Exactly solvable pieces for the SU(3) Heisenberg model on the J₁–J₂–J₃ square lattice, J = (1, 2/3, 1/3)

SU(3) spins, each with three colours, sit on the infinite J₁–J₂–J₃ square lattice. Its 2D cell has one site (A), and A(1,0) is A shifted by (1,0) cells. Each cell's six bonds form three symmetry classes:
class 1, J₁ = 1: A–A(1,0), A–A(0,1) (first neighbours, making a connected net)
class 2, J₂ = 2/3: A–A(1,1), A–A(1,−1) (second neighbours, making separate nets)
class 3, J₃ = 1/3: A–A(2,0), A–A(0,2) (third neighbours, making separate nets)
H = Σ J Pᵢⱼ counts each bond once, and Pᵢⱼ swaps two sites' colours. Bound the ground-state energy per site, e.

Decimal bounds are rounded outwards (lower ones down, upper ones up). Gaps and percentages come from the printed numbers.

Let pₖ be the mean of ⟨P⟩ over class k. The classes have 2, 2 and 2 bonds per site, so e = 2p₁ + (4/3)p₂ + (2/3)p₃. An operator inequality on a small piece, averaged over its symmetry copies, constrains p₁, p₂ and p₃ in any state. Minimizing e under such constraints gives a lower bound. A piece's sites are numbered as listed. The sum C of all swaps within a set equals Σ (column − row) over the boxes of its Young diagram, which has at most three rows, and subsets' diagrams combine by the Littlewood–Richardson rule. Diagrams are given by row lengths, in the order of the C terms.

Single bonds allow −1 ≤ p₁, p₂, p₃ ≤ 1, so e ≥ −4, with the optimum p = (−1, −1, −1).

Stars.
(a) On the eight-arm star {A, A(1,0), A(−1,0), A(0,1), A(0,−1), A(2,0), A(−2,0), A(0,2), A(0,−2)}, P₁₂+P₁₃+P₁₄+P₁₅+P₁₆+P₁₇+P₁₈+P₁₉ = C(1…9) − C(2…9) has minimum −2, at [4,4,1] [4,4] (C = 6, 8), [5,3,1] [5,3] (C = 8, 10), [6,2,1] [6,2] (C = 12, 14) and others, and next −1. Its bonds 1–2, 1–3, 1–4, 1–5 (class 1) and 1–6, 1–7, 1–8, 1–9 (class 3) give 4p₁ + 4p₃ ≥ −2, which the last optimum's −8 violates.
(b) The eight-arm star {A, A(1,0), A(−1,0), A(0,1), A(0,−1), A(1,1), A(1,−1), A(−1,1), A(−1,−1)} has the levels of (a). Its bonds 1–2, 1–3, 1–4, 1–5 (class 1) and 1–6, 1–7, 1–8, 1–9 (class 2) give 4p₁ + 4p₂ ≥ −2, which the last optimum's −8 violates.
By (a) and (b), e = (1/6)(4p₁ + 4p₃) + (1/3)(4p₁ + 4p₂) ≥ −1/3 − 2/3 = −1, now at p = (−1/2, 0, 0).

Simplices gain nothing, as p = (−1/2, 0, 0) still satisfies all 5 inequalities kept for these pieces, which aren't listed here.

Complete multipartite pieces.
(c) On the complete multipartite graph of 1 + 1 + 6 sites {A, A(1,0), A(−1,0), A(0,1), A(0,−1), A(2,0), A(1,1), A(1,−1)}, the sum of the 13 swaps = C(1…8) − C(3…8) has minimum −3, at [3,3,2] [3,3] (C = 0, 3), [4,2,2] [4,2] (C = 2, 5) and [6,1,1] [6] (C = 12, 15), and next −2. Its seven class-1, four class-2 and two class-3 bonds give 7p₁ + 4p₂ + 2p₃ ≥ −3, which the last optimum's −7/2 violates.
The new optimum also rests on a piece of an earlier kind.
(d) On the twelve-arm star {A, A(1,0), A(−1,0), A(0,1), A(0,−1), A(2,0), A(−2,0), A(1,1), A(1,−1), A(−1,1), A(−1,−1), A(0,2), A(0,−2)}, P₁₂+P₁₃+P₁₄+P₁₅+P₁₆+P₁₇+P₁₈+P₁₉+P₁,₁₀+P₁,₁₁+P₁,₁₂+P₁,₁₃ = C(1…13) − C(2…13) has minimum −2, at [6,6,1] [6,6] (C = 22, 24), [7,5,1] [7,5] (C = 24, 26), [8,4,1] [8,4] (C = 28, 30) and others, and next −1. Its four class-1, four class-2 and four class-3 bonds give 4p₁ + 4p₂ + 4p₃ ≥ −2, which the last optimum's −2 just meets.
By (b), (d) and (c), e = (1/18)(4p₁ + 4p₂) + (1/18)(4p₁ + 4p₂ + 4p₃) + (2/9)(7p₁ + 4p₂ + 2p₃) ≥ −1/9 − 1/9 − 2/3 = −8/9, now at p = (−1/3, −1/6, 0).

Pieces with weighted inner bonds.
(e) On the 8-site piece {A, A(1,0), A(−1,0), A(0,1), A(0,−1), A(2,0), A(1,1), A(1,−1)}, 6P₁₂ + 3(P₁₃+P₁₄+P₁₅+P₁₆+P₁₇+P₁₈+P₂₃+P₂₄+P₂₅+P₂₆+P₂₇+P₂₈) + P₃₄+P₃₅+P₆₇+P₆₈ = 3C(1…8) − 3C(3…8) + C(6…8) − C(7,8) + C(3…5) − C(4,5) + 3C(1,2) has minimum −8, at [4,2,2] [4,1,1] [2,1] [2] [2,1] [2] [1,1] (C = 2, 3, 0, 1, 0, 1, −1), [4,3,1] [4,2] [2,1] [2] [2,1] [2] [1,1] (C = 4, 5, 0, 1, 0, 1, −1), [5,2,1] [5,1] [3] [2] [2,1] [2] [1,1] (C = 7, 9, 3, 1, 0, 1, −1) and others, and next −6. Its seven class-1, eight class-2 and two class-3 bonds, counted with their weights, give 24p₁ + 16p₂ + 6p₃ ≥ −8, which the last optimum's −32/3 violates.
By (a), (d) and (e), e = (1/54)(4p₁ + 4p₃) + (1/27)(4p₁ + 4p₂ + 4p₃) + (2/27)(24p₁ + 16p₂ + 6p₃) ≥ −1/27 − 2/27 − 16/27 = −19/27, now at p = (−5/18, 0, −2/9).

Trial states give upper bounds.
A group of n sites, antisymmetrized in n colours, has P = −1 inside. Between groups of n and m sites with s colours in common, ⟨P⟩ = s/(nm).
Colour {A, A(0,−1)} with 1,2, {A(0,1), A(−1,1)} with 1,3 and {A(0,2), A(−1,2)} with 2,3, and repeat by (2,−2) and (1,2). Then p₁ = (3 × (−1) + 9 × 1/4)/12 = −1/16, p₂ = (11 × 1/4 + 1/2)/12 = 13/48 and p₃ = (8 × 1/4 + 4 × 1/2)/12 = 1/3, so e ≤ 11/24 < 0.4584.
Colour {A, A(−1,0), A(−1,1)} with 1,2,3, and repeat by (1,1) and (1,−2). Then p₁ = (2 × (−1) + 4 × 1/3)/6 = −1/9, p₂ = (−1 + 5 × 1/3)/6 = 1/9 and p₃ = 1/3, so e ≤ 4/27 < 0.1482.
Random colours have e = 4/3, and the second state gains 32/27 on that.

Each row keeps the pieces above it, except in the last column. Gaps run from the exact fractions above to the 4/27 of the second state, relative to that gain.
pieces added | inequalities kept for these pieces (the strongest for each left side) | e ≥ | gap | e ≥ from these and single bonds
single bonds | 6 | −4.0000 | 350% | −4.0000
stars | 22 | −1.0000 | 97% | −1.0000
simplices | 5 | −1.0000 | 97% | −1.3334
complete multipartite pieces | 23 | −0.8889 | 88% | −0.9500
pieces with weighted inner bonds | 423 | −0.7038 | 72% | −0.7223
The last column also rests on:
  3p₁ + 2p₂ + p₃ ≥ −2, from equal weights on the tetrahedron {A, A(1,0), A(−1,0), A(0,−1)}
  4p₂ ≥ −2, from equal weights on the square {A, A(2,0), A(1,1), A(1,−1)} (opposite corners first)
  4p₁ + 5p₂ + 4p₃ ≥ −3, from equal weights on the complete multipartite graph of 1 + 1 + 6 sites {A, A(1,1), A(1,0), A(0,1), A(2,0), A(1,−1), A(−1,1), A(0,2)}
  16p₁ + 8p₂ + 6p₃ ≥ −6, from weights 4 (1–2), 2 (1–3, 1–4, 1–5, 1–6, 1–7, 1–8, 2–3, 2–4, 2–5, 2–6, 2–7, 2–8) and 1 (5–6, 7–8) on the 8-site piece {A, A(1,0), A(−1,0), A(2,0), A(0,1), A(0,−1), A(1,1), A(1,−1)}
  16p₁ + 18p₂ + 12p₃ ≥ −8, from weights 6 (1–2), 3 (1–3, 1–4, 1–5, 1–6, 1–7, 1–8, 2–3, 2–4, 2–5, 2–6, 2–7, 2–8) and 1 (3–4, 3–5, 6–7, 6–8) on the 8-site piece {A, A(1,1), A(1,0), A(2,0), A(1,−1), A(0,1), A(−1,1), A(0,2)}
  for simplices, e = (2/3)(3p₁ + 2p₂ + p₃) ≥ −4/3
  for complete multipartite pieces, e = (1/40)(4p₂) + (4/15)(7p₁ + 4p₂ + 2p₃) + (1/30)(4p₁ + 5p₂ + 4p₃) ≥ −1/20 − 4/5 − 1/10 = −19/20
  for pieces with weighted inner bonds, e = (11/324)(16p₁ + 8p₂ + 6p₃) + (17/324)(24p₁ + 16p₂ + 6p₃) + (1/81)(16p₁ + 18p₂ + 12p₃) ≥ −11/54 − 34/81 − 8/81 = −13/18
Of the inequalities kept in all rows together, 463 aren't printed above, as no bound in the table needs them.

So −0.7038 ≤ e ≤ 0.1482. The second state leaves slack 26/9 in (a), 10/3 in (d) and 82/9 in (e). Multiplied by 1/54, 1/27 and 2/27, that is 6.3%, 14.5% and 79.2% of the gap of 23/27. With e ≤ 4/27, single bonds and the lettered inequalities force p₁ ≤ 0.862; p₃ ≥ −0.862.

Varying J₃ alone also uses:
  4p₁ ≥ −2, from equal weights on the four-arm star {A, A(1,0), A(−1,0), A(0,1), A(0,−1)}
  4p₃ ≥ −2, from equal weights on the four-arm star {A, A(2,0), A(−2,0), A(0,2), A(0,−2)}
  25p₁ + 16p₂ + 2p₃ ≥ −11, from weights 7 (1–2), 4 (1–3, 1–4, 1–5, 1–6, 2–3, 2–4, 2–5, 2–6) and 1 (3–5, 3–6, 4–5, 4–6) on the 6-site piece {A, A(1,0), A(0,1), A(1,−1), A(0,−1), A(1,1)}
The bound is then a broken line:
J₃ | optimal p | e ≥
0 to 2/27 | (−1/2, 0, 3/4) | −1 + (3/2)J₃
2/27 to 1/4 | (−9/19, −1/38, 12/19) | −56/57 + (24/19)J₃
1/4 to 1 | (−5/18, 0, −2/9) | −5/9 − (4/9)J₃
1 to 2 | (0, 0, −1/2) | −J₃